When does a Dirac level dive? Critical couplings of the softened Coulomb field r/(r² + 0.01)

In the continuum in three dimensions (ħ = c = 1, unit mass), the radial Dirac equations are G′ + κG/r = (1 + E − V)F and F′ − κF/r = (1 − E + V)G. Here V = −ζf, with f = r/(r² + 0.01). For κ = −1, 1 and −2, bound the ζ at which the lowest level reaches the lower continuum, E = −1. Errors are relative to that ζ.

Bounds are rounded outwards (lower ones down, upper ones up). Errors come from the printed numbers.

At E = −1, eliminating F leaves the form ∫[(G′ + κG/r)²/(ζf) + (2 − ζf)G²] dr, which is positive until the level dives. Completing the square with any y(r) gives ζ ≥ inf L, where L = (2 + y′ − 2κy/r)/((1 + y²)f). Setting the form to zero for a trial G, with averages in G², gives ζ ≤ (1 + √(1 + PK))/P, with P = ⟨f⟩ and K = ⟨(G′/G + κ/r)²/f⟩. From a simple start, and with coefficients from convex optimization, each step adds the term that does best and can be rounded and proved in interval arithmetic, with near ties going to the shorter formula. A few of the others, picked by rank, are compared with it, using unrounded and uncertified optima. The tables give L at a few radii, the lower bound's error, and the time to round and prove it. Errors are measured from the middle of a validated node count's interval.

Take κ = −1.
1. With y = 0.8, L = (2 + 1.6/r)/(1.64f) ≥ 1.48, tightest at r ≈ 0.27.
2. Adding 1/(0.5 + r) removes 89% of the error. That gain would be 99.6% as large with ln(1 + 5r) and 55% with r/(0.25 + r²). With y = 1.98 − 0.99/(0.5 + r), y′ + 2y/r = 3.96/r − 3.96(1 + r)/(r(1 + 2r)²) and L ≥ 1.825, tightest at r ≈ 0.49.
3. Adding r/(0.0025 + r²) removes 62% of the error. That gain would be 72% as large with e^(−50r) and 36% with e^(−10r). With y = 1.96 − 0.974/(0.5 + r) − 0.0114r/(0.0025 + r²), y′ + 2y/r = 3.92/r − 3.896(1 + r)/(r(1 + 2r)²) − 4.56(3 + 400r²)/(1 + 400r²)² and L ≥ 1.852, tightest at r ≈ 0.20 and 0.55.
A node count gives 1.8682 < ζ < 1.8683.
step | L(0.07) | L(0.17) | L(0.34) | L(0.67) | L(2) | error | time
1 | 3.23 | 1.59 | 1.51 | 1.83 | 3.42 | 21% | 10 ms
2 | 2.411 | 1.848 | 1.826 | 1.830 | 2.138 | 2.3% | 90 ms
3 | 2.001 | 1.854 | 1.857 | 1.856 | 2.165 | 0.87% | 0.2 s
G = r e^(−3.4r) has P ≈ 2.59791 and K = ⟨3.4²/f⟩ = 5.49304, so ζ ≤ 1.890 (1.2%).

Take κ = 1.
1. With y = −0.8, L = (2 + 1.6/r)/(1.64f) ≥ 1.48, tightest at r ≈ 0.27.
2. Adding 1/√r removes 88% of the error. That gain would be 98% as large with 1/(0.05 + r). With y = 1.1 − 0.964/√r, y′ − 2y/r = −2.2/r + 2.41/r^(3/2) and L ≥ 2.116, tightest at r ≈ 0.18 and 0.70.
3. Adding r/(0.01 + r²) removes 66% of the error. That gain would be 70% as large with e^(−20r). With y = 1.9 − 2.12/√r + 0.426r/(0.01 + r²), y′ − 2y/r = −3.8/r + 5.3/r^(3/2) − 42.6(1 + 300r²)/(1 + 100r²)² and L ≥ 2.173, tightest at r ≈ 0.27 and 1.1.
A node count gives 2.2027 < ζ < 2.2028.
step | L(0.07) | L(0.16) | L(0.31) | L(0.61) | L(1) | error | time
1 | 3.23 | 1.63 | 1.49 | 1.77 | 2.22 | 33% | 20 ms
2 | 2.869 | 2.122 | 2.170 | 2.124 | 2.192 | 3.9% | 70 ms
3 | 2.217 | 2.213 | 2.178 | 2.220 | 2.177 | 1.4% | 0.1 s
G = r² e^(−4.5r) has P ≈ 2.04093 and K = ⟨(3/r − 4.5)²/f⟩ = 5.866875, so ζ ≤ 2.255 (2.4%). G = r^(7/2) e^(−11√r) has P ≈ 2.07689 and K = ⟨(4.5/r − 5.5/√r)²/f⟩ = 23655137/4095000 ≈ 5.77659, so ζ ≤ 2.218 (0.69%).

Take κ = −2.
1. With y = 0.8, L = (2 + 3.2/r)/(1.64f) ≥ 2.56, tightest at r ≈ 0.33.
2. Adding r/(0.5 + r) removes 94% of the error. That gain would be 95% as large with e^(−2r). The constant drops out. With y = 1.925r/(0.5 + r), y′ + 4y/r = 3.85(5 + 8r)/(1 + 2r)² and L ≥ 2.869, tightest at r ≈ 0.22 and 0.73.
3. Adding r e^(−20r) removes 60% of the error. That gain would be 7.5% as large with r/(0.0004 + r²). With y = 1.904r/(0.5 + r) − 4.2r e^(−20r), y′ + 4y/r = 3.808(5 + 8r)/(1 + 2r)² + (84r − 21)e^(−20r) and L ≥ 2.8804, tightest at r ≈ 0.23 and 0.66.
A node count gives 2.88805 < ζ < 2.88806.
step | L(0.1) | L(0.23) | L(0.4) | L(0.71) | L(1) | error | time
1 | 4.15 | 2.65 | 2.59 | 2.87 | 3.20 | 11% | 10 ms
2 | 3.175 | 2.870 | 2.882 | 2.870 | 2.885 | 0.66% | 40 ms
3 | 2.9278 | 2.8807 | 2.8848 | 2.8808 | 2.9011 | 0.27% | 0.1 s
G = r² e^(−5.4r) has P ≈ 2.36801 and K = ⟨5.4²/f⟩ = 14.28732, so ζ ≤ 2.915 (0.93%). G = r³ e^(−10√r) has P ≈ 2.23930 and K = ⟨(1/r − 5/√r)²/f⟩ = 16675/1287 ≈ 12.9565, so ζ ≤ 2.8931 (0.17%).

The local and trial bounds alone prove that κ = −1 dives before κ = 1, and prove that κ = 1 dives before κ = −2.